A sum of squares for a multi-spin Ising model in a transverse field on a graph of six sites and eight bonds

Each site has a spin ½ with Pauli matrices X, Y, Z, and a string is a product of these. Enclose the lowest eigenvalue E₀ of
  (a) H = −Z₁Z₂Z₃Z₅ − Z₁Z₂Z₄Z₅ − Z₁Z₃Z₄Z₅ − Z₄Z₅Z₆ − 2X₁ − X₂ − X₃ − 3X₄ − X₅ − 3X₆
  (b) H = 3Z₁Z₂Z₃Z₅ − Z₁Z₂Z₄Z₅ − Z₁Z₃Z₄Z₅ + Z₄Z₅Z₆ − 4X₁ − 3X₂ − 3X₃ − 4X₄ − X₅ − 4X₆

Bounds are rounded outwards (lower ones down, upper ones up). Unless stated otherwise, percentages come from the rounded numbers as printed.

(a) Giving each term its own lowest eigenvalue, E₀ ≥ −15. The aim is to write the energy as a constant plus squares A†A, whose means cannot be negative. H is unchanged by the site permutation (2 3). Average the ground state over the group that this generates, and write ≃ between operators that then have equal means. Then H ≃ −Z₁Z₂Z₃Z₅ − 2Z₁Z₂Z₄Z₅ − Z₄Z₅Z₆ − 2X₁ − 2X₂ − 3X₄ − X₅ − 3X₆. In A†A, two strings with real coefficients leave a cross term only if they commute, and a relative factor i reverses that. Take
  A₁ = 11 − 7X₂ − 3X₃ − Z₂Z₃ − 2Z₂Z₄ − 2iY₁Z₂Z₃Z₅ − iZ₁Z₂Z₃Y₅
    A₁†A₁ = 189 − 154X₂ − 66X₃ − 22Z₂Z₃ − 44Z₂Z₄ + 42X₂X₃ + 28Y₁Y₂Z₃Z₅ + 14Z₁Y₂Z₃Y₅ + 12Z₂X₃Z₄ + 12Y₁Z₂Y₃Z₅ + 6Z₁Z₂Y₃Y₅ + 4Z₃Z₄ + 4X₁X₅ ≃ 189 − 220X₂ − 22Z₂Z₃ − 40Z₂Z₄ + 42X₂X₃ + 40Y₁Y₂Z₃Z₅ + 20Z₁Y₂Z₃Y₅ + 12Z₂X₃Z₄ + 4X₁X₅
  A₂ = 5 − Z₁Z₂Z₄Z₅ − Z₁Z₃Z₄Z₅ − 5X₄ − iZ₄Z₅Y₆
    A₂†A₂ = 53 − 10Z₁Z₂Z₄Z₅ − 10Z₁Z₃Z₄Z₅ − 50X₄ + 2Z₂Z₃ + 10Y₄Z₅Y₆ ≃ 53 − 20Z₁Z₂Z₄Z₅ − 50X₄ + 2Z₂Z₃ + 10Y₄Z₅Y₆
  A₃ = 6 − 2Z₄Z₅Z₆ − 6X₆ + iY₄Z₅Z₆
    A₃†A₃ = 77 − 24Z₄Z₅Z₆ − 72X₆ − 4X₄ − 12Y₄Z₅Y₆
  A₄ = 6 − 2Z₁Z₂Z₃Z₅ − Z₁Z₂Z₄Z₅ − Z₁Z₃Z₄Z₅ − 4X₁ − 2X₅ + iZ₁Y₂Z₃Z₅
    A₄†A₄ = 63 − 24Z₁Z₂Z₃Z₅ − 12Z₁Z₂Z₄Z₅ − 12Z₁Z₃Z₄Z₅ − 48X₁ − 24X₅ + 4Z₃Z₄ + 4Z₂Z₄ − 4X₂ + 2Z₂Z₃ − 2X₂Z₃Z₄ + 16X₁X₅ − 8Y₁Y₂Z₃Z₅ − 4Z₁Y₂Z₃Y₅ ≃ 63 − 24Z₁Z₂Z₃Z₅ − 24Z₁Z₂Z₄Z₅ − 48X₁ − 24X₅ + 8Z₂Z₄ − 4X₂ + 2Z₂Z₃ − 2Z₂X₃Z₄ + 16X₁X₅ − 8Y₁Y₂Z₃Z₅ − 4Z₁Y₂Z₃Y₅
Let W = A₁†A₁ + 6A₂†A₂ + 5A₃†A₃ + 5A₄†A₄, and compare it with the energy term by term:
operator | coefficient in W | in 120H
Z₁Z₂Z₃Z₅ | 5·(−24) = −120 | −120
Z₁Z₂Z₄Z₅ | 6·(−20) + 5·(−24) = −240 | −240
Z₄Z₅Z₆ | 5·(−24) = −120 | −120
X₁ | 5·(−48) = −240 | −240
X₂ | −220 + 5·(−4) = −240 | −240
X₄ | 6·(−50) + 5·(−4) = −320 | −360
X₅ | 5·(−24) = −120 | −120
X₆ | 5·(−72) = −360 | −360
Z₂Z₃ | −22 + 6·2 + 5·2 = 0 | 0
Z₂Z₄ | −40 + 5·8 = 0 | 0
X₂X₃ | 42 | 0
Y₁Y₂Z₃Z₅ | 40 + 5·(−8) = 0 | 0
Z₁Y₂Z₃Y₅ | 20 + 5·(−4) = 0 | 0
Z₂X₃Z₄ | 12 + 5·(−2) = 2 | 0
X₁X₅ | 4 + 5·16 = 84 | 0
Y₄Z₅Y₆ | 6·10 + 5·(−12) = 0 | 0
1 | 189 + 6·53 + 5·77 + 5·63 = 1207 | 0
So 120H ≃ W − 1207 − 40X₄ − 42X₂X₃ − 2Z₂X₃Z₄ − 84X₁X₅. As ⟨W⟩ ≥ 0 and no string's mean exceeds 1 in size, E₀ ≥ (−1207 − 40 − 42 − 2 − 84)/120 = −275/24 ≥ −11.4584.

For an upper bound, start from the state with X₁ = X₂ = X₃ = X₄ = X₅ = X₆ = 1. With c = cos θ and s = sin θ, U = exp(iθG/2) has U†PU = cP + i·sPG if P anticommutes with G. Apply U for
  G = Z₁Z₂Z₃Y₅, c₁ = 40/41, s₁ = 9/41
Only products of the fixed strings have nonzero means in the starting state, so ⟨Z₁Z₂Z₃Z₅⟩ = s₁ = 9/41, ⟨Z₁Z₂Z₄Z₅⟩ = ⟨Z₁Z₃Z₄Z₅⟩ = ⟨Z₄Z₅Z₆⟩ = 0, ⟨X₁⟩ = ⟨X₂⟩ = ⟨X₃⟩ = ⟨X₅⟩ = c₁ = 40/41, ⟨X₄⟩ = ⟨X₆⟩ = 1. This gives ⟨H⟩ = −9/41 − 2·(40/41) − 40/41 − 40/41 − 3 − 40/41 − 3 = −455/41 ≤ −11.0975.

Hence −11.4584 ≤ E₀ ≤ −11.0975, a gap of 3.3% of the trial energy's depth below the spectrum's mean (at 0). Numerically (uncertified) E₀ ≈ −11.3246, so the upper bound has 63% of the slack. Of the unrounded lower bound's slack in the ground state, in shares rounded to add up, the squares in turn hold 35%, 13%, 2%, 17%, and the leftover terms 33%.

(b) Term by term, E₀ ≥ −25. Average as before. Then H ≃ 3Z₁Z₂Z₃Z₅ − 2Z₁Z₂Z₄Z₅ + Z₄Z₅Z₆ − 4X₁ − 6X₂ − 4X₄ − X₅ − 4X₆. Take
  A₁ = 12 + 3Z₁Z₂Z₃Z₅ − 2Z₁Z₃Z₄Z₅ − 4X₁ − 6X₃ − X₅
    A₁² = 210 + 72Z₁Z₂Z₃Z₅ − 48Z₁Z₃Z₄Z₅ − 96X₁ − 144X₃ − 24X₅ − 12Z₂Z₄ + 48X₁X₃ + 8X₁X₅ + 12X₃X₅ ≃ 210 + 72Z₁Z₂Z₃Z₅ − 48Z₁Z₂Z₄Z₅ − 96X₁ − 144X₂ − 24X₅ − 12Z₂Z₄ + 48X₁X₂ + 8X₁X₅ + 12X₂X₅
  A₂ = 4 + Z₄Z₅Z₆ − 4X₆
    A₂² = 33 + 8Z₄Z₅Z₆ − 32X₆
  A₃ = 6 − 6X₄ + Z₃Z₄
    A₃² = 73 − 72X₄ + 12Z₃Z₄ ≃ 73 − 72X₄ + 12Z₂Z₄
Let W = A₁² + 3A₂² + A₃²:
operator | in W | in 24H
Z₁Z₂Z₃Z₅ | 72 | 72
Z₁Z₂Z₄Z₅ | −48 | −48
Z₄Z₅Z₆ | 3·8 = 24 | 24
X₁ | −96 | −96
X₂ | −144 | −144
X₄ | −72 | −96
X₅ | −24 | −24
X₆ | 3·(−32) = −96 | −96
Z₂Z₄ | −12 + 12 = 0 | 0
X₁X₂ | 48 | 0
X₁X₅ | 8 | 0
X₂X₅ | 12 | 0
1 | 210 + 3·33 + 73 = 382 | 0
So 24H ≃ W − 382 − 24X₄ − 48X₁X₂ − 8X₁X₅ − 12X₂X₅. Thus E₀ ≥ (−382 − 24 − 48 − 8 − 12)/24 = −79/4 = −19.75.

For an upper bound, start from the state with X₁ = X₂ = X₃ = X₄ = X₅ = X₆ = 1. Apply U for
  G = Z₁Z₂Z₃Y₅, c₁ = 24/25, s₁ = −7/25
Then ⟨Z₁Z₂Z₃Z₅⟩ = s₁ = −7/25, ⟨Z₁Z₂Z₄Z₅⟩ = ⟨Z₁Z₃Z₄Z₅⟩ = ⟨Z₄Z₅Z₆⟩ = 0, ⟨X₁⟩ = ⟨X₂⟩ = ⟨X₃⟩ = ⟨X₅⟩ = c₁ = 24/25, ⟨X₄⟩ = ⟨X₆⟩ = 1. This gives ⟨H⟩ = 3·(−7/25) − 4·(24/25) − 3·(24/25) − 3·(24/25) − 4 − 24/25 − 4 = −97/5 = −19.4.

Hence −19.75 ≤ E₀ ≤ −19.4, a gap of 1.8% of the trial energy's depth below the spectrum's mean (at 0). Numerically E₀ ≈ −19.5482, so the lower bound has 58% of the slack. The squares hold 34%, 19%, 31%, and the leftover terms 16%.